Barta's bound for the XXZ model on a 12-site fragment of the body-centred cubic lattice

For 12 spins 1/2, H = Σ (SᵢˣSⱼˣ + SᵢʸSⱼʸ + 2 SᵢᶻSⱼᶻ) over 16 bonds: 1–4, 1–5, 2–4, 2–6, 3–4, 3–5, 3–6, 5–7, 6–8, 7–10, 7–11, 8–10, 8–12, 9–10, 9–11, 9–12. Bound the lowest energy E with total Sᶻ = 0, and the step from E to the lowest energy with Sᶻ = 1.

Bounds are rounded outwards (lower ones down, upper ones up) unless marked “about”, and the stars' minima are rounded down. Errors and the step's range come from the printed bounds.

Rotating the sublattice {1,2,3,7,8,9} by π about z (Marshall) makes every exchange element −1/2, so E ≥ min Hψ/ψ for any ψ > 0 on the 924 configurations with 6 spins down. If a counts antiparallel bonds, ψ = 1 has Hψ/ψ = 8 − 1.5a. As a is at most 16 and averages 16×2×6×6/(12×11) = 96/11, −16 ≤ E ≤ −5.090.

Take ψ = tᵃ with t = 1.51. Exchanging an antiparallel bond's spins adds −½t^(the change in a) to the diagonal energy. The worst configuration at each a:
a | configurations | down spins of the worst | Hψ/ψ
16 | 2 | {1,2,3,7,8,9} | −8 − ½(8t⁻³ + 8t⁻⁴) ≥ −9.932
14 | 2 | {4…9} | −6 − ½(4t⁻¹ + 4t⁻² + 4t⁻³ + 2t⁻⁴) ≥ −8.975
13 | 24 | {2,3,5,7,8,9} | −5 − ½(t³ + 1 + 2t⁻¹ + 2t⁻² + 4t⁻³ + 3t⁻⁴) ≥ −9.192
12 | 40 | {1,2,4,7,8,9} | −4 − ½(t⁴ + 2t + 2t⁻² + 4t⁻³ + 3t⁻⁴) ≥ −9.418
11 | 80 | {1,5…9} | −3 − ½(t³ + t² + t + 1 + 2t⁻¹ + 2t⁻² + 2t⁻³ + t⁻⁴) ≥ −8.604
10 | 158 | {3,5…9} | −2 − ½(t⁴ + 2t³ + 2t⁻¹ + 2t⁻² + 2t⁻³ + t⁻⁴) ≥ −9.530
9 | 192 | {2,3,5,7,8,10} | −1 − ½(t⁴ + 2t³ + t + 1 + t⁻¹ + 2t⁻² + t⁻³) ≥ −9.213
8 | 194 | {1,2,5,7,8,10} | −½(2t⁴ + t³ + 2t + 1 + 2t⁻¹) ≥ −9.593
7 | 128 | {1,5,6,7,8,10} | 1 − ½(t⁴ + 3t³ + t² + t + 1) ≥ −9.159
6 | 70 | {3,5,6,7,8,10} | 2 − ½(2t⁴ + 4t³) ≥ −10.085
5 | 24 | {1,3,4,5,7,10} | 3 − ½(t⁴ + 2t³ + 2t²) ≥ −5.323
4 | 8 | {1,3,4,5,7,11} | 4 − ½(2t⁴ + 2t³) ≥ −4.642
2 | 2 | {1…6} | 6 − ½(2t⁴) ≥ 0.801
So E ≥ −10.085. Raising t worsens the row a = 6, and lowering it a = 16. Numerically, those values of a hold 0.011% and 62% of the true state's weight.

For comparison, a star of d bonds with Sᶻ = m has its lowest level at −Δ/4 − ½√((d+1)²/4 + (Δ² − 1)m²) if |m| ≤ (d − 1)/2, where Δ = 2 is the zz coupling. Its polarized states, at Δd/4, lie higher. H is the sum of the stars of 2 and 3 bonds around {1,2,3,7,8,9}, with the minima −0.5 − ½√(1.5² + 3×0.5²) and −0.5 − ½√(2² + 3×1²), so E ≥ −2×1.367 − 4×1.823 = −10.026.

The eigenvector certifies −9.24175 ≤ E ≤ −9.24174. Barta's and Rayleigh's bounds, each optimized, with parameters counted after symmetry and errors relative to that upper end:
  tᵃ (1 parameter): −9.953 (7.7%) and −8.947 (3.2%)
  a factor per bond (5 parameters): −9.772 (5.7%) and −8.985 (2.8%)
  + pairs at distance 2 (11 parameters): −9.547 (3.3%) and −9.118 (1.3%)
  + all pairs (18 parameters, 0.2 s): −9.377 (1.5%) and −9.184 (0.62%)
Rayleigh's best t is about 1.870, and at its unrounded value Barta's bound is about −23.3.

With 5 spins down, such functions give [−8.139, −7.817]. So by them alone the step lies between −8.139 + 9.184 = 1.045 and −7.817 + 9.377 = 1.56. That sector's eigenvector certifies [−7.85447, −7.85446], and the two eigenvectors narrow the difference to [1.38727, 1.38729].